Keeping one direction of a positive remainder for a linear rotor in an axial field

A linear rotor has H = L² + V with V = 2 cos θ − cos²θ, in units of its rotational constant. E₀ is its lowest energy. Compare V with a solvable potential, then improve that bound by the Cauchy–Schwarz inequality.

Bounds are rounded outwards (lower ones down, upper ones up). Percentages come from the rounded numbers as printed.

The ground state has no node, so work among functions of θ alone. Here ∇²ψ = ψ″ + ψ′ cot θ, with weight sin θ. With c = cos θ ∈ [−1, 1], V = 2c − c².

Without V, H₀ has the levels n(n + 1), with φ = 1 at energy e₀ = 0 and a gap Δ = 2 above it. The remainder P = V + 3 is nonnegative,
  V + 3 = −c² + 2c + 3 = (c + 1)(3 − c) ≥ 0
and dropping it gives E₀ ≥ −3.

Keep instead P ≥ |Pφ⟩⟨Pφ|/⟨P⟩ and H₀ ≥ e₀ + Δ(1 − |φ⟩⟨φ|). Their sum exceeds e₀ by at least the lower eigenvalue δ of a 2 × 2 matrix on the span of φ and Pφ, with trace Δ + ⟨P²⟩/⟨P⟩ and determinant Δ⟨P⟩. Averaging over the normalized measure, ⟨cⁿ⁺²⟩/⟨cⁿ⟩ = (n + 1)/(n + 3) and odd moments vanish, so ⟨c²⟩ = 1/3 and ⟨c⁴⟩ = 1/5. Then
  ⟨P⟩ = ⟨−c² + 2c + 3⟩ = −1/3 + 3 = 8/3
  ⟨P²⟩ = ⟨c⁴ − 4c³ − 2c² + 12c + 9⟩ = 1/5 − 2/3 + 9 = 128/15
  trace = 2 + (128/15)/(8/3) = 26/5 and determinant = 16/3
so E₀ ≥ −3 + δ = −3 + 13/5 − √((13/5)² − 16/3) = −2/5 − √321/15 > −1.60. From above, φ itself gives E₀ ≤ −3 + 8/3 = −1/3 < −0.33.

Take ψ = 1 − c + c², so that ψ′ = (1 − 2c) sin θ. With ⟨c⁶⟩ = 1/7 as well,
  norm = ⟨c⁴ − 2c³ + 3c² − 2c + 1⟩ = 1/5 + 1 + 1 = 11/5
  kinetic = ⟨−4c⁴ + 4c³ + 3c² − 4c + 1⟩ = −4/5 + 1 + 1 = 6/5
  potential = ⟨−c⁶ + 4c⁵ − 7c⁴ + 8c³ − 5c² + 2c⟩ = −1/7 − 7/5 − 5/3 = −337/105
and E₀ ≤ (6/5 − 337/105)/(11/5) = −211/231 < −0.91.

So −1.60 ≤ E₀ ≤ −0.91, a gap of 35% of the zero-point energy (2.00). Numerically (uncertified) E₀ ≈ −1.000. On the same scale the lower bounds −3.00 and −1.60 miss it by 100% and 30%, and the upper bounds −0.33 and −0.91 by 34% and 4.5%. The projection recovers 70% of what dropping P lost. Temple's inequality can't use this φ and this gap, because ⟨P⟩ ≥ Δ.